Anticommutation bounds for Ising bonds with mixed axes on a 14-site fragment of the triangular lattice

With Pauli matrices X, Y, Z on 14 sites, H is the sum of
2XᵢXⱼ on i–j = 2–4, 3–4, 4–6, 6–9, 9–11, 11–12, 11–13
ZᵢZⱼ on i–j = 1–2, 1–3, 2–3, 6–7, 6–8, 7–9, 8–9, 12–13, 12–14, 13–14
3YᵢYⱼ on i–j = 4–5, 5–6, 5–8, 7–10, 9–10, 10–11
Bound its lowest eigenvalue E₀.

Bounds, including those on the stars' eigenvalues, are rounded outwards (lower ones down, upper ones up). Percentages come from the printed bounds.

The 23 terms alone give E₀ ≥ −7×2 − 10×1 − 6×3 = −42. If strings P anticommute in pairs, (Σ cP)² = Σ c². Split H into such groups, and add up their minima:
  2X₂X₄ + 3Y₄Y₅ ≥ −√13
  2X₃X₄ + Z₁Z₃ ≥ −√5
  2X₄X₆ + Z₆Z₈ + 3Y₅Y₆ ≥ −√14
  2X₆X₉ + Z₇Z₉ + 3Y₉Y₁₀ ≥ −√14
  2X₉X₁₁ + 3Y₁₀Y₁₁ ≥ −√13
  2X₁₁X₁₂ + Z₁₂Z₁₄ ≥ −√5
  2X₁₁X₁₃ + Z₁₃Z₁₄ ≥ −√5
  Z₁Z₂ ≥ −1
  Z₂Z₃ ≥ −1
  Z₆Z₇ + 3Y₇Y₁₀ ≥ −√10
  Z₈Z₉ + 3Y₅Y₈ ≥ −√10
  Z₁₂Z₁₃ ≥ −1
So E₀ ≥ −2×√13 − 3×√5 − 2×√14 − 3×1 − 2×√10 ≥ −30.728.

Halving some terms between two groups does better:
  X₂X₄ + Z₁Z₂ ≥ −√2
  X₂X₄ + 1.5Y₄Y₅ ≥ −√3.25
  X₃X₄ + Z₁Z₃ ≥ −√2
  X₃X₄ + Z₂Z₃ ≥ −√2
  X₄X₆ + 0.5Z₆Z₈ + 1.5Y₅Y₆ ≥ −√3.5
  X₄X₆ + 1.5Y₄Y₅ ≥ −√3.25
  X₆X₉ + 0.5Z₆Z₈ + 1.5Y₅Y₆ ≥ −√3.5
  X₆X₉ + 0.5Z₇Z₉ + 1.5Y₉Y₁₀ ≥ −√3.5
  X₉X₁₁ + 0.5Z₇Z₉ + 1.5Y₉Y₁₀ ≥ −√3.5
  X₉X₁₁ + 1.5Y₁₀Y₁₁ ≥ −√3.25
  X₁₁X₁₂ + Z₁₂Z₁₃ ≥ −√2
  X₁₁X₁₂ + Z₁₂Z₁₄ ≥ −√2
  X₁₁X₁₃ + Z₁₃Z₁₄ ≥ −√2
  X₁₁X₁₃ + 1.5Y₁₀Y₁₁ ≥ −√3.25
  Z₆Z₇ + 3Y₇Y₁₀ ≥ −√10
  Z₈Z₉ + 3Y₅Y₈ ≥ −√10
So E₀ ≥ −6×√2 − 4×√3.25 − 4×√3.5 − 2×√10 ≥ −29.505.

Or split H into stars, each with half of each of one site's bonds. Their lowest eigenvalues are at least −1 for {1,14}, −1.415 for {2,3,12,13}, −3.355 for {4,11}, −4.5 for {5,10}, −2.693 for {6,9} and −1.803 for {7,8}, so E₀ ≥ −32.362.

From above, take a stabilizer state with Z₁Z₂ = Z₂Z₃ = Z₁₂Z₁₄ = Z₁₃Z₁₄ = Y₄Y₅ = Y₅Y₆ = Y₅Y₈ = Y₇Y₁₀ = Y₉Y₁₀ = Y₁₀Y₁₁ = −1. Then Z₁Z₃ = Z₁Z₂·Z₂Z₃ = +1 (frustrated) and Z₁₂Z₁₃ = Z₁₂Z₁₄·Z₁₃Z₁₄ = +1 (frustrated). The other 11 terms average 0, as each anticommutes with one of these (X₂X₄ with Z₁Z₂, X₃X₄ with Z₂Z₃, X₄X₆ with Y₄Y₅, X₆X₉ with Y₅Y₆, X₉X₁₁ with Y₉Y₁₀, X₁₁X₁₂ with Z₁₂Z₁₄, X₁₁X₁₃ with Z₁₃Z₁₄, Z₆Z₇ with Y₅Y₆, …). So E₀ ≤ −6×3 − 4×1 + 2×1 = −20.

A Lanczos vector on 16,384 states certifies E₀ ≤ −25.19351. Relative to that upper bound, the groups are 17% off, the stars 28% and the stabilizer state 21%. A moment bound minimizes ⟨H⟩ requiring only ⟨O†O⟩ ≥ 0, for O in the span of 1 and:
  the 42 single Paulis (45 moments after symmetry): E₀ ≥ −39.001, 55% off
  the 23 terms, knowing only which anticommute (Lovász): E₀ ≥ −29.377, 17% off
  the terms, with their true products (86 moments): E₀ ≥ −26.720, 6.1% off
  + all strings on a site or bond (440 moments, 0.3 s): E₀ ≥ −25.564, 1.5% off
  + products of touching terms (600 moments, 0.5 s): E₀ ≥ −25.305, 0.44% off
  + products of any two terms (1923 moments, 9 s): E₀ ≥ −25.1963, 0.011% off

Uncertified means of each type of term:
term | Lovász | last relaxation | a ground state
XX | −0.605 | −0.654 | −0.654
ZZ | −0.590 | −0.221 | −0.220
YY | −0.834 | −0.769 | −0.769